Two qubits with Heisenberg exchange, and two modes with anisotropic coupling

With Pauli matrices X, Y, Z and untruncated oscillators a and b, in units of a's quantum,
H = 1.5(Z₁ + Z₂) + 0.25(X₁X₂ + Y₁Y₂ + Z₁Z₂) + a†a + 0.5b†b + [(0.6(X₁ + X₂) + 0.3i(Y₁ + Y₂))a† + h.c.] + [(0.3(X₁ − X₂) − 0.15i(Y₁ − Y₂))b† + h.c.].
Bound the ground energy E from below, by sums of squares and by constraints on the ground state's moments.

Bounds are rounded outwards (lower ones down, upper ones up). Gaps and percentages come from the printed numbers, unless stated otherwise.

H is real and commutes with Z₁Z₂(−1)^(a†a + b†b) and the relabelling (2 → 1, 1 → 2, b → −b). A Ritz state with up to 10 quanta gives E ≤ −3.20009312, which is S ≈ 0.450 below the uncoupled level at −2.750. Dropping the squares A†A with A = 0.6(X₁ + X₂) + 0.3i(Y₁ + Y₂) + a and 0.5A†A with A = 0.6(X₁ − X₂) − 0.3i(Y₁ − Y₂) + b leaves −1.35 + 1.68(Z₁ + Z₂) − 0.11X₁X₂ + 0.16Y₁Y₂ + 0.25Z₁Z₂, so E ≥ −4.4709, a gap of 2.8 S.

Any other squares A†A may be dropped too, if what remains acts on the qubits alone. Letting A combine a, a†, b, b† and qubit operators of the same symmetry gives −3.2436, closing 97% of that gap. Further terms in A, the best pair first, with the runners-up in brackets:
Z₁Z₂a and Z₁Z₂a†: −3.2183, 99% closed (in their place, the pair with X₁X₂a would reach about −3.2202 and that with Y₁Y₂a −3.2262).
(Z₁a − Z₂a) and (Z₁a† − Z₂a†): −3.2101, 99% closed (in their place, the pair with (Z₁a + Z₂a) would reach about −3.2103 and that with (i(X₁Y₂a − Y₁X₂a)) −3.2141).
(Z₁a + Z₂a) and (Z₁a† + Z₂a†): −3.2035, 99.7% closed (in their place, the pair with X₁X₂a would reach about −3.2077 and that with Y₁Y₂a −3.2077).

Pruned and rounded, such a certificate is H = R + Σ Qᵢⱼvᵢ†vⱼ, with Q positive semidefinite and given by its lower triangle:
v = (X₁ + X₂, X₁Z₂ + Z₁X₂, i(Y₁Z₂ + Z₁Y₂), a, Z₁a + Z₂a, Z₁a† + Z₂a†, Z₁Z₂a†),
Q = [0.069; 0.08, 0.492; −0.056, −0.427, 0.379; 0.18, 0.083, −0.039, 0.558; 0.031, 0.089, −0.064, 0.033, 0.054; 0.016, 0.058, −0.053, 0.044, 0, 0.014; −0.03, −0.283, 0.251, 0, −0.044, −0.033, 0.17].
v = (X₁ − X₂, i(Y₁ − Y₂), b, b†, Z₁a − Z₂a),
Q = [0.322; −0.276, 0.255; 0.25, −0.197, 0.486; 0.05, −0.047, 0, 0.014; 0.013, 0.022, 0, 0, 0.068].
Expanding reproduces H's terms with oscillators, for example:
X₁a: 0.18 + 0.089 + 0.058 + 0.251 + 0.022 = 0.6
iY₁a: −0.031 + 0.016 − 0.283 + 0.064 − 0.053 − 0.013 = −0.3
X₁b: 0.25 + 0.05 = 0.3
iY₁b: 0.197 − 0.047 = 0.15
a†a: 0.558 + 2·0.054 + 2·0.014 + 0.17 + 2·0.068 = 1
b†b: 0.486 + 0.014 = 0.5
X₁Z₂a: 0.031 + 0.016 + 0.083 − 0.064 − 0.053 − 0.013 = 0
iY₁Z₂a: −0.03 − 0.089 + 0.058 + 0.039 + 0.022 = 0
Z₁a²: 0.044 − 0.044 = 0
Z₁a†a: 2·0.033 − 2·0.033 = 0
What remains is R = −3.246 − 0.002(X₁X₂ + Z₁Z₂), whose lowest eigenvalue gives E ≥ −3.25. This short version closes 96% of the first gap.

Allowing every A that is linear in the oscillators is the same as minimizing ⟨H⟩ over moments of degree 2 with all ⟨A†A⟩ ≥ 0, and gives −3.20082. An eigenstate also has ⟨[H, O]⟩ = 0, which that optimum violates. Of the most violated cases, these four gain most, with shares from unrounded bounds:
[H, X₁b] = −0.3 − 0.15Z₁ + 0.3X₁X₂ − 0.15iX₁Y₂ − 0.5X₁b + 3iY₁b + 0.5i(Y₁Z₂b − Z₁Y₂b) − 0.6(Z₁ab − Z₁a†b) + 0.3(Z₁b² − Z₁b†b) has the mean 0.0029. Imposed alone, it closes 1.1% of what is left.
[H, iY₁Z₂b] = −0.15Z₂ − 0.15iY₁X₂ − 0.3(Y₁Y₂ + Z₁Z₂) + 0.5(X₁b − X₂b) + 3X₁Z₂b − 0.5iY₁Z₂b + 0.6i(Y₁X₂ab − Y₁X₂a†b) + 1.2(Y₁Y₂ab + Y₁Y₂a†b − Z₁Z₂ab − Z₁Z₂a†b) + 0.3i(Y₁X₂b² − Y₁X₂b†b) − 0.6(Y₁Y₂b² + Y₁Y₂b†b + Z₁Z₂b² + Z₁Z₂b†b) has the mean −0.0031. Imposed alone, it closes under 1% of what is left.
[H, X₁a] = −0.6 + 0.3Z₁ − 0.6X₁X₂ − 0.3iX₁Y₂ − X₁a + 3iY₁a + 0.5i(Y₁Z₂a − Z₁Y₂a) − 0.6(Z₁a² − Z₁a†a) + 0.3(Z₁ab − Z₁b†a) has the mean 0.0025. Imposed alone, it closes under 1% of what is left.
[H, iY₁a] = 0.3 − 0.6Z₁ − 0.6iY₁X₂ + 0.3Y₁Y₂ + 3X₁a − iY₁a + 0.5(X₁Z₂a − Z₁X₂a) − 1.2(Z₁a² + Z₁a†a) − 0.6(Z₁ab + Z₁b†a) has the mean 0.0018. Imposed alone, it closes under 1% of what is left.
A ground state has ⟨O†[H, O]⟩ ≥ 0 as well, since O cannot lower its energy. The cases that limit the fourth moments are
O = a²: ⟨1.2(X₁a†²a + X₂a†²a) + 0.6i(Y₁a†²a + Y₂a†²a) + 2a†²a²⟩ ≤ 0.
O = ab: ⟨0.3(X₁a†b†a − X₂a†b†a) − 0.15i(Y₁a†b†a − Y₂a†b†a) + 0.6(X₁a†b†b + X₂a†b†b) + 0.3i(Y₁a†b†b + Y₂a†b†b) + 1.5a†b†ab⟩ ≤ 0.
O = b²: ⟨0.6(X₁b†²b − X₂b†²b) − 0.3i(Y₁b†²b − Y₂b†²b) + b†²b²⟩ ≤ 0.

In the table O runs over the products whose commutator fits the degree, and ⟨Oᵢ†[H, Oⱼ]⟩ is a positive matrix.
constraints | moments | lower bound | gap/S | time
degree 2: squares | 38 | −3.20082 | 0.0016 | 20 ms
and [H, O] | 38 | −3.20039 | 6.6e-4 | 20 ms
and O†[H, O] | 38 | −3.20039 | 6.6e-4 | 30 ms
degree 4: squares alone | 157 | −3.20082 | 0.0016 | 0.1 s
and O†[H, O] for O = a², ab, b² | 157 | −3.200147 | 1.2e-4 | 0.1 s
and [H, O] | 157 | −3.200116 | 5.1e-5 | 90 ms
and O†[H, O] | 157 | −3.20009314 | 4.4e-8 | 0.3 s
Squares of degree 4 alone gain nothing, as their quartic terms cannot cancel. The solver's residuals are bounded with the ground state's ‖aᵏψ‖ ≤ 1.8ᵏ and ‖bᵏψ‖ ≤ 1.8ᵏ, which follow from taking those powers for O. Maximizing ⟨H⟩ under the last row's constraints gives E ≤ −3.200080 with no trial state.

With ⟨H⟩ held below the Ritz bound, the sixth row encloses these moments of the equal mixture of ground states:
moment | first row's optimum (uncertified) | proved
⟨Z₁⟩ | −0.877 | [−0.8784, −0.8783]
⟨X₁X₂⟩ | 0.136 | [0.1366, 0.1369]
⟨Y₁Y₂⟩ | 0.053 | [0.0534, 0.0535]
⟨Z₁Z₂⟩ | 0.778 | [0.7794, 0.7796]
⟨X₁a⟩ | −0.294 | [−0.2930, −0.2927]
⟨iY₁a⟩ | 0.190 | [0.1897, 0.1899]
⟨X₁b⟩ | −0.066 | [−0.0635, −0.0633]
⟨iY₁b⟩ | 0.053 | [0.0518, 0.0519]
⟨a²⟩ | 0.239 | [0.2374, 0.2377]